Choosing operators to bound an observable: one C–H σ bond and one C–N π bond of formaldoxime with its C–H5 bond stretched to 2.60 Å

Formaldoxime (CH₃NO, SMILES C=NO), with its C–H5 bond stretched from 1.08 to 2.60 Å. Bond lengths in Å: C–N 1.26. We keep 4 electrons in 4 localized RHF/cc-pVDZ orbitals, and freeze the other 20. Filled in the mean field: 1 = π(C–N), 2 = σ(C–H5). Empty: 3 = σ*(C–H5), 4 = π*(C–N).

Let a_p and b_p remove an up and a down electron from orbital p, and E_pq = a_p†a_q + b_p†b_q. Then H = Σ h_pq E_pq + ½ Σ (pq|rs) (E_pq E_rs − δ_qr E_ps) is defined by these rounded integrals, with h_pq = h_qp and (pq|rs) = (qp|rs) = (rs|pq). Any others are set to zero. That can drop small repulsion integrals, apart from their mean field, which we add to h. With that and the rounding, this H is only a model of the active space. Energies are in millihartree.
h11 = −1566, h22 = −1312, h33 = −1258, h44 = −1235, h14 = −52, h23 = −213
(11|11) = 518, (11|22) = 281, (11|33) = 324, (11|44) = 511, (22|22) = 395, (22|33) = 412, (22|44) = 295, (33|33) = 457, (33|44) = 343, (44|44) = 532
(12|12) = 8, (13|13) = 10, (14|14) = 155, (23|23) = 169, (24|24) = 11, (34|34) = 15
(11|14) = −44, (11|23) = 112, (22|14) = 52, (22|23) = −4, (33|14) = 58, (33|23) = 15, (44|14) = −25, (44|23) = 124
(12|13) = 8, (12|24) = 8, (12|34) = 9, (13|24) = 8, (13|34) = 9, (14|23) = 39, (24|34) = 12

E₀ is the lowest energy of this finite-basis H for 4 electrons with total spin 0. ⟨H⟩ is linear in the moments γ_pq = ⟨E_pq⟩ and Γ(pq|rs) = ⟨E_pq E_rs⟩ − δ_qr γ_ps, the spin-free one- and two-electron reduced density matrices (RDMs). As H is real, we can take the state to be real, with γ_pq = γ_qp and Γ(pq|rs) = Γ(rs|pq) = Γ(qp|sr). Minimizing ⟨H⟩ over all values of the moments that meet a chosen set of necessary conditions is a semidefinite program, and gives a lower bound (the variational 2-RDM method, or bootstrap).

Our operators are the excitations E_pq, the triplet excitations M_pq = √6 b_p†a_q, the singlet pairs S_pq = b_q a_p + b_p a_q, the triplet pairs T_pq = √6 a_q a_p, the hole pairs S† and T†, and c_p = √2 a_p and c†. The square roots only clear fractions. Averaging a state over all directions of its spin leaves γ and Γ unchanged, so we always do so, for trial states too. Then γ and Γ determine the averages of our operators' products. Normal ordering gives
⟨E_pq†E_rs⟩ = δ_pr γ_qs + Γ(qp|rs)
⟨S_pq†S_rs⟩ = Γ(pr|qs) + Γ(ps|qr)
⟨T_pq†T_rs⟩ = Γ(pr|qs) − Γ(ps|qr)
For holes, add 2δ_pq w_rs + 2δ_rs w_pq − δ_ps w_rq − δ_rq w_ps to each Γ(pq|rs), where w = δ − γ.

The N-representability conditions that we impose are:
- Sum rules, two for the number of electrons and one for the total spin: Σ γ_pp = 4, Σ_r Γ(pq|rr) = 3γ_pq and Σ_r Γ(pr|rq) = 0.
- Box bounds: 0 ≤ γ_pp ≤ 2, 0 ≤ Γ(pp|qq) ≤ 4, and any other γ is within ±1 and Γ within ±2.
- ⟨A†A⟩ ≥ 0 for each single operator A above.
- The square O†O has ⟨O†O⟩ ≥ 0 for every real combination O of the operators in a chosen basis, so that their moment matrix ⟨A†B⟩ is positive semidefinite. It has a block for each type of operator, and the constant 1 counts as type E. Complete blocks give the P (S, T), Q (S†, T†) and G (E, M) conditions.

This H is small enough to diagonalize, so we do that first. To make a trial state, we take the main kets of the exact lowest state, and optimize and round their amplitudes. This trial state, which we don't normalize, gives an upper bound. In its kets, pq creates the singlet pair a_p†b_q† + a_q†b_p†, and pp creates a_p†b_p†.
ψ = 50|11 22⟩ − 20|11 33⟩ − 10|22 44⟩ + 4|33 44⟩ + 2|12 34⟩
Its energy is U ≈ −3839.029, and its correlation energy, counted from its first ket, is 104. The orbitals hold 1.92, 1.72, 0.28 and 0.08 electrons. By the gap we mean U minus the lower bound, and by a gain or loss a rise or fall of the lower bound. We also solve with complete blocks beforehand, and use that bound and E₀ to judge our progress and decide when to stop.

We want to bound X = 0.5Γ(22|22) in the lowest state with this number and spin. It is the probability that orbital 2 holds two electrons, and is 0.858 in ψ. That lowest state has ⟨H⟩ ≤ U, so we add that to the conditions, and find the least and the greatest X that they allow. We start from the 37 operators that come nearest to annihilating ψ, add 9 by a greedy search for the energy's bound, and drop 19 that add little to it. That gives this basis:
Block E: E14, E23, E32, E41, E44
Block M: all but M11, M21, M31, M32, M41 and M43
Block S: all but S12 and S13
Block S†: S11†, S14†, S23†, S44†

We first find the interval that complete blocks allow, so that we can stop if ours gets nearly as narrow. At each step we look for single operators or groups of up to three that would rule out the solution at either end, and shortlist them by cheap estimates that use ψ. We try each candidate by solving for both ends again, and keep the one that narrows the interval most per operator. Those that we show or work through are picked afterwards: the winner, the best for each end and for the energy, and a sample that favours the better ones. We give each with the lowest eigenvalue that its block would have at each end's solution, and with what it would gain for the energy's own lower bound. The ends are rounded outwards, and their rises and falls follow from the rounded ends. Choices are made before rounding, and ties or very near ties are broken arbitrarily. Gains, losses and computed bounds follow from the rounded gaps, so a very small gain or loss shows as zero. Moments, matrix entries, weights and other diagnostics are each rounded from unrounded values, so they can disagree in the last digits, or show as zero when small. Numbers are computed in floating point unless they are called proved. Proved bounds are also rounded outwards, and the proof rounds U up. By the minimizer we mean the optimal moments, taken near their analytic centre if they aren't unique.

Step 1. Now 0.440 ≤ X ≤ 0.970, and the gap is 43.4. We try 21 candidates, and show 7.
The solution with the greatest X has Γ(12|12) = −1.33 (0.00 in ψ; coefficient 8 in ⟨H⟩, counting every term with this moment), γ11 = 1.90, γ22 = 1.94 and Γ(12|21) = −1.90. For O = E12 + E21,
⟨O†O⟩ = [γ22 + Γ(12|21)] + [γ11 + Γ(12|21)] + 2Γ(12|12) = 0.04 + 0.00 − 2.66 = −2.62, against 0.35 in ψ.
add | eigenvalue at the least X | at the greatest | rise of the least X | fall of the greatest | gain for the energy
E12, E21 | 0 | −1.3 | 0.000 | 0.005 | 0.0
E13, E42 | −1.2 | −0.21 | 0.045 | 0.003 | 7.1
M21 | −0.50 | −4.0 | 0.017 | 0.006 | 3.5
M31 | −0.90 | −0.18 | 0.055 | 0.003 | 9.4
M32 | −1.9 | −0.17 | 0.094 | 0.001 | 15.8
S22†, S33† | −1.2 | −2.5 | 0.205 | 0.006 | 19.6
S33† | −0.12 | −0.036 | 0.004 | 0.001 | 0.5
We keep S22† and S33†.

Step 2. Now 0.645 ≤ X ≤ 0.964, and the gap is 23.76. We try 17 candidates, and show 6.
The solution with the least X has γ33 = 0.64 (0.28 in ψ) and Γ(12|34) = −0.38 (−0.08 in ψ; coefficient 18 in ⟨H⟩). For A = S13† and B = S24†,
⟨A†A⟩ = 2 − γ11 − γ33 + Γ(11|33) + Γ(13|31) = 0.02
⟨A†B⟩ = Γ(12|34) + Γ(14|32) = −0.53, ⟨B†B⟩ = 2 − γ22 − γ44 + Γ(22|44) + Γ(24|42) = 0.57
So O = A + 0.6B has ⟨O†O⟩ = −0.41, against 0.12 in ψ.
add | at the least | at the greatest | rise | fall | energy
E11 | −0.0049 | −0.0014 | 0.002 | 0.000 | 0.49
E13, E42 | −1.0 | −0.36 | 0.038 | 0.011 | 7.04
M21 | −0.34 | −0.18 | 0.022 | 0.003 | 2.56
M31 | −0.10 | −0.023 | 0.008 | 0.000 | 0.06
S12 | −0.82 | −0.40 | 0.057 | 0.016 | 9.33
S13†, S24† | −0.30 | −0.10 | 0.033 | 0.003 | 3.65
We keep S12, which takes a singlet pair from π(C–N) and σ(C–H5).

Step 3. Now 0.702 ≤ X ≤ 0.948, and the gap is 14.43. We try 17 candidates, and show 7.
The solution with the least X has Γ(14|22) = 0.64 (0.00 in ψ; coefficient 104 in ⟨H⟩) and Γ(11|22) = 2.69 (3.30 in ψ). For A = S12†, B = S13† and C = S24†,
⟨A†A⟩ = 2 − γ11 − γ22 + Γ(11|22) + Γ(12|21) = 0.06
⟨A†B⟩ = −γ23 + Γ(11|23) + Γ(12|31) = 0.04, ⟨B†B⟩ = 2 − γ11 − γ33 + Γ(11|33) + Γ(13|31) = 0.09
⟨A†C⟩ = −γ14 + Γ(12|24) + Γ(14|22) = 0.35, ⟨B†C⟩ = Γ(12|34) + Γ(14|32) = −0.32, ⟨C†C⟩ = 2 − γ22 − γ44 + Γ(22|44) + Γ(24|42) = 0.55
So O = A − 0.9B − 0.8C has ⟨O†O⟩ = −0.61, against 0.19 in ψ.
add | at the least | at the greatest | rise | fall | energy
E11 | −0.0043 | −0.0017 | 0.001 | 0.001 | 0.30
E33 | −0.41 | −0.83 | 0.028 | 0.012 | 4.59
M31 | −0.0016 | −0.0070 | 0.000 | 0.000 | 0.09
S13 | −0.27 | −0.35 | 0.040 | 0.019 | 6.59
S12†, S13†, S24† | −0.25 | −0.35 | 0.030 | 0.015 | 5.40
S13†, S24† | −0.076 | −0.023 | 0.005 | 0.001 | 0.45
T12†, T24† | −0.36 | −0.94 | 0.006 | 0.008 | 1.64
We keep S13, which takes a singlet pair from π(C–N) and σ*(C–H5).

Step 4. Now 0.742 ≤ X ≤ 0.929, and the gap is 7.84. We try 15 candidates, and show 6.
The solution with the least X has Γ(14|22) = 0.29 (0.00 in ψ; coefficient 104 in ⟨H⟩) and Γ(14|23) = −0.23 (−0.07 in ψ; coefficient 78 in ⟨H⟩). For A = E14, B = E41, C = E22 and D = E32,
⟨A†A⟩ = γ44 + Γ(14|41) = 0.115
⟨A†B⟩ = Γ(14|14) = −0.413, ⟨B†B⟩ = γ11 + Γ(14|41) = 1.89
⟨A†C⟩ = Γ(14|22) = 0.29, ⟨B†C⟩ = Γ(14|22) = 0.29, ⟨C†C⟩ = γ22 + Γ(22|22) = 3.00
⟨A†D⟩ = Γ(14|23) = −0.23, ⟨B†D⟩ = Γ(14|32) = 0.16, ⟨C†D⟩ = Γ(22|23) = 0.06, ⟨D†D⟩ = γ22 + Γ(23|32) = 1.52
So O = A + 0.2B − 0.1C + 0.1D has ⟨O†O⟩ = −0.040, against 0.042 in ψ.
add | at the least | at the greatest | rise | fall | energy
E21, E24, E34 | −0.11 | −0.051 | 0.013 | 0.004 | 1.23
E21, E34 | −0.10 | −0.046 | 0.011 | 0.003 | 0.97
E22 | −0.046 | −0.0089 | 0.012 | 0.003 | 0.98
E33 | −0.10 | −0.028 | 0.011 | 0.002 | 0.78
M32, M41 | −0.085 | −0.27 | 0.004 | 0.007 | 0.80
M43 | −0.0076 | −0.028 | 0.000 | 0.000 | 0.01
We keep E22, which counts the electrons in σ(C–H5).

Step 5. Now 0.754 ≤ X ≤ 0.926, and the gap is 6.86. We try 14 candidates, and show 10.
The solution with the least X has Γ(12|34) = −0.29 (−0.08 in ψ; coefficient 18 in ⟨H⟩), γ22 = 1.53 (1.72 in ψ), γ33 = 0.47, Γ(12|21) = −1.46 and Γ(34|43) = −0.04. For O = E12 + 0.6 E43,
⟨O†O⟩ = [γ22 + Γ(12|21)] + 0.36[γ33 + Γ(34|43)] + 1.2Γ(12|34) = 0.070 + 0.155 − 0.348 = −0.123, against 0.080 in ψ.
add | at the least | at the greatest | rise | fall | energy
1 | −0.0091 | −0.0044 | 0.001 | 0.000 | 0.12
E11 | −0.010 | −0.0035 | 0.001 | 0.000 | 0.11
E12, E43 | −0.091 | −0.049 | 0.012 | 0.004 | 1.22
E21, E34 | −0.093 | −0.049 | 0.012 | 0.004 | 1.19
M31 | −0.0054 | −0.00012 | 0.000 | 0.000 | 0.00
M32 | −0.027 | −0.019 | 0.000 | 0.000 | 0.01
M32, M41 | −0.076 | −0.24 | 0.001 | 0.006 | 0.42
M41 | −0.053 | −0.011 | 0.001 | 0.000 | 0.08
M43 | −0.00061 | −0.020 | 0.000 | 0.000 | 0.01
T14, T23 | −0.18 | −0.070 | 0.001 | 0.000 | 0.14
We keep E12 and E43.

Step 6. Now 0.766 ≤ X ≤ 0.922, and the gap is 5.64. We try 18 candidates, and show 7.
The solution with the least X has γ22 = 1.55 (1.72 in ψ). For A = E12, B = E43 and C = E13,
⟨A†A⟩ = γ22 + Γ(12|21) = 0.0502
⟨A†B⟩ = Γ(12|34) = −0.1427, ⟨B†B⟩ = γ33 + Γ(34|43) = 0.406
⟨A†C⟩ = γ23 + Γ(12|31) = −0.0251, ⟨B†C⟩ = Γ(13|34) = 0.040, ⟨C†C⟩ = γ33 + Γ(13|31) = 0.057
So O = A + 0.3B + 0.2C has ⟨O†O⟩ = −0.0018, against 0.054 in ψ.
add | at the least | at the greatest | rise | fall | energy
E11 | −0.010 | −0.0094 | 0.002 | 0.000 | 0.15
E13 | −0.0020 | −0.00053 | 0.000 | 0.000 | 0.00
E42 | −0.00014 | −0.00031 | 0.000 | 0.000 | 0.00
M31 | −0.00044 | −0.000080 | 0.000 | 0.000 | 0.00
M32, M41 | −0.16 | −0.35 | 0.003 | 0.007 | 0.64
M43 | −0.00026 | −0.033 | 0.000 | 0.000 | 0.01
T14, T23 | −0.17 | −0.065 | 0.001 | 0.000 | 0.09
We keep M32 and M41.

Step 7. Now 0.7691 ≤ X ≤ 0.9143, and the gap is 5.00. We try 15 candidates, and show 9.
The solution with the least X has Γ(12|43) = −0.08 (0.00 in ψ; coefficient 18 in ⟨H⟩), Γ(13|42) = 0.08 (0.00 in ψ; coefficient 16 in ⟨H⟩), Γ(11|44) = 0.00, Γ(14|41) = 0.00, Γ(22|33) = 0.00 and Γ(23|32) = 0.00. For O = T14 + T23,
⟨O†O⟩ = [Γ(11|44) − Γ(14|41)] + [Γ(22|33) − Γ(23|32)] + 2[Γ(12|43) − Γ(13|42)] = 0.00 + 0.00 − 0.32 = −0.32, against 0.016 in ψ.
add | at the least | at the greatest | rise | fall | energy
1 | −0.0085 | −0.0057 | 0.0018 | 0.0007 | 0.15
E11 | −0.0092 | −0.0054 | 0.0019 | 0.0007 | 0.15
E33 | −0.0088 | −0.0070 | 0.0017 | 0.0007 | 0.15
E42 | −0.000011 | −0.000013 | 0.0000 | 0.0000 | 0.00
M21 | −0.0030 | −0.0032 | 0.0000 | 0.0001 | 0.00
M31 | −0.010 | −0.0048 | 0.0001 | 0.0001 | 0.01
M43 | −0.0046 | −0.0049 | 0.0000 | 0.0001 | 0.00
T14, T23 | −0.16 | −0.12 | 0.0013 | 0.0007 | 0.14
T14†, T23† | −0.16 | −0.12 | 0.0013 | 0.0007 | 0.14
We keep E11, which counts the electrons in π(C–N).

Step 8. Now 0.7710 ≤ X ≤ 0.9136, and the gap is 4.85. We try 14 candidates, and show 7.
The solution with the least X has γ22 = 1.55 (1.72 in ψ) and Γ(12|34) = −0.18 (−0.08 in ψ; coefficient 18 in ⟨H⟩). For A = E12, B = E43 and C = E42,
⟨A†A⟩ = γ22 + Γ(12|21) = 0.07529
⟨A†B⟩ = Γ(12|34) = −0.17866, ⟨B†B⟩ = γ33 + Γ(34|43) = 0.4239
⟨A†C⟩ = Γ(12|24) = 0.000, ⟨B†C⟩ = γ23 + Γ(24|43) = 0.038, ⟨C†C⟩ = γ22 + Γ(24|42) = 1.49
So O = A + 0.42B − 0.01C has ⟨O†O⟩ = −0.00018, against 0.059 in ψ.
add | at the least | at the greatest | rise | fall | energy
1 | −0.0035 | −0.0022 | 0.0152 | 0.0043 | 1.10
E21, E34 | −0.061 | −0.036 | 0.0011 | 0.0004 | 0.11
E33 | −0.019 | −0.0078 | 0.0152 | 0.0043 | 1.10
E34 | −0.034 | −0.013 | 0.0011 | 0.0004 | 0.11
E42 | −0.00016 | 0 | 0.0000 | 0.0000 | 0.01
M31 | −0.010 | −0.0047 | 0.0001 | 0.0000 | 0.02
M43 | −0.000013 | −0.000068 | 0.0000 | 0.0000 | 0.00
We keep the constant.

Step 9. Now 0.7862 ≤ X ≤ 0.9093, and the gap is 3.75. We try 12 candidates, and show 7.
The solution with the least X has Γ(12|43) = −0.103 (0.00 in ψ; coefficient 18 in ⟨H⟩), γ22 = 1.57 (1.72 in ψ), γ44 = 0.09, Γ(12|21) = −1.52 and Γ(34|43) = −0.03. For O = E12 + E34,
⟨O†O⟩ = [γ22 + Γ(12|21)] + [γ44 + Γ(34|43)] + 2Γ(12|43) = 0.050 + 0.060 − 0.206 = −0.096, against 0.15 in ψ.
add | at the least | at the greatest | rise | fall | energy
E13, E24 | −0.068 | −0.048 | 0.0014 | 0.0006 | 0.12
E21 | −0.0028 | −0.00010 | 0.0005 | 0.0000 | 0.03
E31 | −0.000008 | 0 | 0.0000 | 0.0000 | 0.00
E34 | −0.055 | −0.020 | 0.0014 | 0.0005 | 0.11
E42 | −0.000041 | 0 | 0.0000 | 0.0000 | 0.00
T14, T23 | −0.21 | −0.14 | 0.0020 | 0.0009 | 0.17
T14†, T23† | −0.21 | −0.14 | 0.0020 | 0.0009 | 0.17
We keep E34, which moves an electron from π*(C–N) to σ*(C–H5).

Step 10. Now 0.7876 ≤ X ≤ 0.9088, and the gap is 3.64. We try 7 candidates, and show 5.
The solution with the least X has Γ(13|42) = 0.031 (0.000 in ψ; coefficient 16 in ⟨H⟩), Γ(12|43) = −0.031 (0.000 in ψ; coefficient 18 in ⟨H⟩), Γ(11|44) = 0.00, Γ(14|41) = 0.00, Γ(22|33) = 0.00 and Γ(23|32) = 0.00. For O = T14 + T23,
⟨O†O⟩ = [Γ(11|44) − Γ(14|41)] + [Γ(22|33) − Γ(23|32)] + 2[Γ(12|43) − Γ(13|42)] = 0.000 + 0.000 − 0.124 = −0.124, against 0.016 in ψ.
add | at the least | at the greatest | rise | fall | energy
E24 | −0.000025 | 0 | 0.0000 | 0.0000 | 0.00
E31 | −0.000009 | −0.000001 | 0.0000 | 0.0000 | 0.00
E42 | −0.000033 | 0 | 0.0000 | 0.0000 | 0.00
T14, T23 | −0.062 | −0.070 | 0.0019 | 0.0020 | 0.27
T14†, T23† | −0.062 | −0.070 | 0.0019 | 0.0020 | 0.27
We keep T14 and T23.

We have added 14 operators. We stop here, because little is left to gain in this way. A greedy search for the energy's bound, in which we allow larger groups, would have added the constant, E12, E22, E33, E34, E43, M32, M41, S12, S13, S22†, S33†, T14 and T23 instead.
basis | least X | greatest X | energy's gap
chosen for X | 0.789 | 0.907 | 3.37
chosen for the energy | 0.789 | 0.907 | 3.37
complete | 0.793 | 0.903 | 2.859

For a proof, we bound H + fX from below with our basis, where 1/|f| is about the multiplier of the energy condition at each end. The certificates, rounded to rational numbers and verified in exact arithmetic, prove that in every state with this number and spin:
⟨H⟩ + 97X ≥ −3762.44, so ⟨H⟩ ≤ −3839.02 gives X ≥ 0.789.
⟨H⟩ − 140X ≥ −3965.98, so ⟨H⟩ ≤ −3839.02 gives X ≤ 0.907.
So we have proved 0.789 ≤ X ≤ 0.907 in the lowest state of this H with this number and spin. The exact state from our earlier diagonalization has X ≈ 0.850.